Stability against breakup of α α p̄ π⁻ π⁻

Five point charges move in continuous three-dimensional space, with H = Σ pᵢ²/2mᵢ + Σᵢ<ⱼ qᵢqⱼ/rᵢⱼ and ħ = 1. Particles 1 to 5 are α, α, p̄, π⁻, π⁻, with charges +2, +2, −1, −1, −1 and masses 35.28, 35.28, 8.88, 1.321, 1.321 in muon masses, so that energies are in muonic hartree. Only Coulomb forces act, and nothing decays. E is the bottom of the spectrum, at zero total momentum, with identical particles symmetric in space. Labels such as 13 name groups of particles. Is there a bound state, and by how much?

All bounds are rounded outwards (lower ones down, upper ones up), with T and the required −V rounded up. Percentages come from the printed numbers and, except the first trial function's, are rounded down.

By the HVZ theorem the continuum starts at the lowest breakup into two fragments. A trial energy proves binding only against lower bounds on those. A fragment with no attraction counts as 0, and a pair with attraction −g/r and ν = 1/mᵢ + 1/mⱼ has −g²/(2ν). Triples are bounded below by a verified local energy (Barta) or by their pairs, and quadruples by a splitting into triples. Upper bounds come from Gaussians or from their own breakups. Rounded outwards:
13 (α p̄), 23: g = 2, ν = 1/35.28 + 1/8.88, energy [−14.1887, −14.1886]
14 (α π⁻), 15, 24, 25: g = 2, ν = 1/35.28 + 1/1.321, energy [−2.5467, −2.5466]
123 (α α p̄): [−14.2092, −14.1886], not shown to be below its pair 13
124 (α α π⁻), 125: [−2.5508, −2.5466], not shown to be below its pair 14
134 (α p̄ π⁻), 135, 234, 235: [−14.8783, −14.8490], at least 4.6% below its pair 13
145 (α π⁻ π⁻), 245: [−3.7003, −3.6908], at least 44% below its pair 14
1234 (α α p̄ π⁻), 1235: [−17.2780, −16.7353]
1245 (α α π⁻ π⁻): [−5.4232, −5.0932]
1345 (α p̄ π⁻ π⁻), 2345: [−14.9632, −14.8840]

The breakups, up to symmetry, are:
fragments | their charges | energy
145 + 23 | 0, +1 | [−17.8890, −17.8794]
134 + 25 | 0, +1 | [−17.4250, −17.3956]
1234 + 5 | +2, −1 | [−17.2780, −16.7353]
1345 + 2 | −1, +2 | [−14.9632, −14.8840]
123 + 45 | +3, −2 | [−14.2092, −14.1886]
1245 + 3 | +2, −1 | [−5.4232, −5.0932]
124 + 35 | +3, −2 | [−2.5508, −2.5466]
345 + 12 | −3, +4 | 0
The lowest is 145 + 23.

A first trial function is exp(−Σ aᵢⱼrᵢⱼ²), with a₁₃ = a₂₃ = 7.9, a₁₄ = a₁₅ = a₂₄ = a₂₅ = 1.0 and the rest zero. Its kinetic energy is (3/2)Σaν ≈ (3/2)(2 × 7.9 × 0.1410 + 4 × 1.0 × 0.7853) ≈ 8.05. Each ⟨1/r⟩ is √(8/(πΩ)), where Ω is the pair's resistance in a network of conductances aᵢⱼ: Ω₁₂ = 0.2020, Ω₁₃ = Ω₂₃ = 0.1138, Ω₁₄ = Ω₁₅ = Ω₂₄ = Ω₂₅ = 0.5505, Ω₃₄ = Ω₃₅ = 0.5633, Ω₄₅ = 1.000. The potential energy is 4 × 3.551 − 4 × 4.730 − 8 × 2.151 + 2 × 2.126 + 1.596 ≈ −16.08. The total, about −8.03, is 55% short of −17.8890.

Sums of such Gaussians, symmetrized and with every aᵢⱼ locally optimized as a random search adds terms, under a growing cap on their widths, give in ball arithmetic the upper bounds U. Margins are relative, and rounded down.
Gaussians | U | margin below −17.8890 | below −17.8794 (no proof) | seconds
1 | −15.30 | −14.5% | −14.5% | 0.07
4 | −17.62 | −1.51% | −1.46% | 0.3
12 | −17.84 | −0.274% | −0.221% | 1.1
35 | −17.8771 | −0.0666% | −0.0129% | 2.5
100 | −17.9154 | 0.147% | 0.201% | 6.7
300 | −17.9190 | 0.167% | 0.221% | 35

U first passes −17.8890 with 100 Gaussians. The system is bound, by at least 0.0300. A separate splitting of H into triples gives E ≥ −21.939, so the binding energy is at most 4.06.

In the last trial state (⟨1/r⟩ is rounded so as to raise the energy, and ⟨r⟩ is uncertified):
pairs | qᵢqⱼ | ⟨1/r⟩ | ⟨r⟩ | ⟨r⟩ of the pair alone
12 | +4 | 0.71199 | 1.58 | –
13, 23 | −2 | 7.4444 | 0.843 | 0.106
14, 15, 24, 25 | −2 | 1.4680 | 1.17 | 0.589
34, 35 | +1 | 0.82717 | 1.59 | –
45 | +1 | 1.1823 | 1.13 | –
Its potential energy is thus V ≤ −35.837, and its kinetic energy is found to be T ≤ 53.095/m₁ + 53.095/m₂ + 100.51/m₃ + 2.3716/m₄ + 2.3716/m₅. For other masses the same state, best dilated, gives E ≤ −V²/(4T). That proves binding if it's below each breakup whose fragments don't have opposite charges, since a 1/r tail binds any that do. For a fragment of three or more, lighter particles keep the lower bound, and ones f times as heavy at worst multiply it by f. For example:
change | T | E ≤ | those breakups ≥ | verdict
m₁ × 0.97 | 17.966 | −17.871 | −17.889 (145 + 23) | undecided
m₁ × 1.03 | 17.876 | −17.961 | −18.001 (145 + 23) | undecided
m₃ × 0.97 | 18.270 | −17.573 | −17.547 (13 + 245) | bound
m₃ × 1.03 | 17.590 | −18.253 | −18.228 (13 + 245) | bound
m₄ × 0.97 | 17.975 | −17.862 | −17.889 (13 + 245) | undecided
m₄ × 1.03 | 17.867 | −17.970 | −18.001 (13 + 245) | undecided
m₁ and m₂ × 0.97 | 18.013 | −17.824 | −17.802 (13 + 245) | bound
m₁ and m₂ × 1.03 | 17.832 | −18.005 | −18.084 (13 + 245) | undecided
m₄ and m₅ × 0.97 | 18.031 | −17.806 | −17.889 (13 + 245) | undecided
m₄ and m₅ × 1.03 | 17.815 | −18.022 | −18.001 (13 + 245) | bound
At the original masses it's enough that −V ≥ 35.809 > √(4 × 17.920 × 17.8890). The repulsions add up to at most 5.685 and can only raise thresholds, so they could all be 0.49% stronger.